Moment bounds for a ligand-centred triangle of ions of spin 3/2, 1/2 and 1/2, with a hole

The cluster has seven orbitals and eight electrons, with model parameters in eV:
- ion A: orbitals d₁, d₂ and d₃ at ε = −10; U = 6, J = 1
- ions B and C: orbital d₁ at ε = −2; U = 6
- ligand L: orbitals x and y at ε = −6; U = 3, J = 0.6
Each atom has Σ εᵢnᵢ + U Σ nᵢ↑nᵢ↓, plus Kanamori's (U − 5J/2)nᵢnⱼ − 2J Sᵢ·Sⱼ + J(c†ᵢ↑c†ᵢ↓cⱼ↓cⱼ↑ + h.c.) for each pair of its orbitals. The hopping −t Σσ (c†ᵢσ cⱼσ + h.c.) has t = 1.5 for A(d₁)–L(x); t = −0.75 for B(d₁)–L(x) and C(d₁)–L(x); t = 1.3 for B(d₁)–L(y); t = −1.3 for C(d₁)–L(y).

E(S) is this finite model's lowest energy with total spin S, measured from −37 eV, the rounded minimum without hopping. Do high-degree operators on single atoms or bilinears between atoms give the better lower bound?

Bounds are rounded outwards (lower ones down, upper ones up). Gaps and percentages come from the printed numbers, and those marked ≤ are rounded up.

Writing n(s) for n electrons with spin s, the interacting atoms have these lowest energies at and near their fillings:
- A: 2(0) at −15; 2(1) at −17; 3(1/2) at −18; 3(3/2) at −21; 4(0) at −15; 4(1) at −17
- B and C: 0(0) at 0; 1(1/2) at −2; 2(0) at 2
- L: 1(1/2) at −6; 2(0) at −9.6; 2(1) at −10.8; 3(1/2) at −12; 4(0) at −12

Without hopping, a lowest state has 3(3/2) on A, 1(1/2) on B, 1(1/2) on C and 3(1/2) on L, at −21 − 2 − 2 − 12. With it, numerical eigenvectors give E(0) ≤ −1.7300, E(1) ≤ −2.8979, E(2) ≤ −2.6899 and E(3) ≤ −0.5843. For certified lower bounds we minimize ⟨H⟩ over symmetric moments that make ⟨X†Y⟩ positive semidefinite for X and Y in one list for the whole cluster, in a state annihilated by Σnᵢ − 8, by the total Sᶻ − S and S⁺, and by operators that lead to an impossible sector. The list always has 1, c, c† and the bilinears within each atom.

One route adds the bilinears between atoms, which gives the D, Q and G conditions. The other makes each interacting atom's density matrix positive, and adds the spin-½ parts of its cubic operators c†cc and quintic ones c†c†ccc, with adjoints, in which just one orbital, a hopping one, appears an odd number of times. For example, with A's orbitals numbered in order, the commutator of c₁↑ with that atom's energy is −10c₁↑ + 6n₁↓c₁↑ + 3n₂↑c₁↑ + 4n₂↓c₁↑ − S⁻₂c₁↓ + c†₁↓c₂↓c₂↑ + 3n₃↑c₁↑ + 4n₃↓c₁↑ − S⁻₃c₁↓ + c†₁↓c₃↓c₃↑. Spin dressing adds Sᶻc↑ + S⁻c↓, with an ion's spin and another atom's hopping electron.

constraints | moments for each S | seconds | E(0) ≥ | E(1) ≥ | E(2) ≥ | gap/|E(1)|
atomic density matrices | 107, 214, 214 | 0.4 | −6.367 | −5.990 | −4.945 | 107%
those + cubic | 212, 424, 424 | 1.0 | −3.634 | −3.586 | −3.030 | 24%
those + cubic + quintic | 504, 1008, 1008 | 5.4 | −3.556 | −3.511 | −3.005 | 21%
DQG | 240, 583, 583 | 1.7 | −1.865 | −2.9681 | −2.6905 | 2.4%
DQG + atomic density matrices | 263, 628, 628 | 4.2 | −1.857 | −2.9672 | −2.6905 | 2.4%
both routes | 612, 1326, 1326 | 13 | −1.8032 | −2.9634 | −2.6905 | 2.3%
both + spin dressing | 948, 2063, 2063 | 40 | −1.7567 | −2.9383 | −2.6905 | 1.4%

For the triplet, which hopping takes down to −2.90 eV, the atomic route leaves 8.7 times the gap that DQG does. The trial states put the quintet 208 meV above the triplet, and the table proves at least 207.4 meV. These are some uncertified optimal moments for S = 1, each rounded on its own, where a hop is Σσ (c†c + h.c.).

mean of | first row | with cubic | DQG | last row | trial state, symmetrized
electrons in A(d₁) | 1.000 | 1.045 | 1.054 | 1.053 | 1.052
electrons in A(d₂) | 1.000 | 1.000 | 1.000 | 1.000 | 1.000
electrons in B(d₁) | 1.000 | 0.969 | 0.944 | 0.941 | 0.936
electrons in C(d₁) | 1.000 | 0.969 | 0.944 | 0.941 | 0.936
electrons in L(x) | 1.541 | 1.562 | 1.667 | 1.672 | 1.682
electrons in L(y) | 1.459 | 1.454 | 1.391 | 1.393 | 1.394
spin squared on A | 3.625 | 3.549 | 3.553 | 3.549 | 3.563
spin squared on B | 0.750 | 0.637 | 0.615 | 0.612 | 0.612
spin squared on C | 0.750 | 0.637 | 0.615 | 0.612 | 0.612
hop A(d₁)–L(x) | 1.279 | 0.917 | 0.751 | 0.742 | 0.720
hop B(d₁)–L(x) | −0.620 | −0.612 | −0.499 | −0.506 | −0.509
hop B(d₁)–L(y) | 1.256 | 1.071 | 1.054 | 1.057 | 1.055
hop C(d₁)–L(x) | −0.620 | −0.612 | −0.499 | −0.506 | −0.509
spin product of A and B | −0.516 | −0.495 | −0.520 | −0.525 | −0.530

Scaling every hopping changes the comparison as follows.

S | factor | E(S) ≤ | with cubic | gap | DQG | gap
0 | 0.25 | −0.1141 | −0.372 | 226% | −0.1325 | 16%
0 | 0.5 | −0.4521 | −1.266 | 180% | −0.5125 | 13%
0 | 2 | −5.9918 | −9.219 | 54% | −6.405 | 6.9%
0 | 4 | −19.3926 | −22.112 | 14% | −19.606 | 1.1%
1 | 0.25 | −0.2601 | −0.366 | 41% | −0.2768 | 6.4%
1 | 0.5 | −0.9186 | −1.246 | 36% | −0.9601 | 4.5%
1 | 2 | −8.3109 | −9.132 | 9.9% | −8.3774 | 0.80%
1 | 4 | −21.5461 | −22.007 | 2.1% | −21.5810 | 0.16%
2 | 0.25 | −0.24877 | −0.3100 | 25% | −0.24881 | ≤0.02%
2 | 0.5 | −0.87343 | −1.063 | 22% | −0.87365 | 0.025%
2 | 2 | −7.26558 | −7.649 | 5.3% | −7.26608 | ≤0.01%
2 | 4 | −17.56484 | −17.859 | 1.7% | −17.56500 | ≤0.01%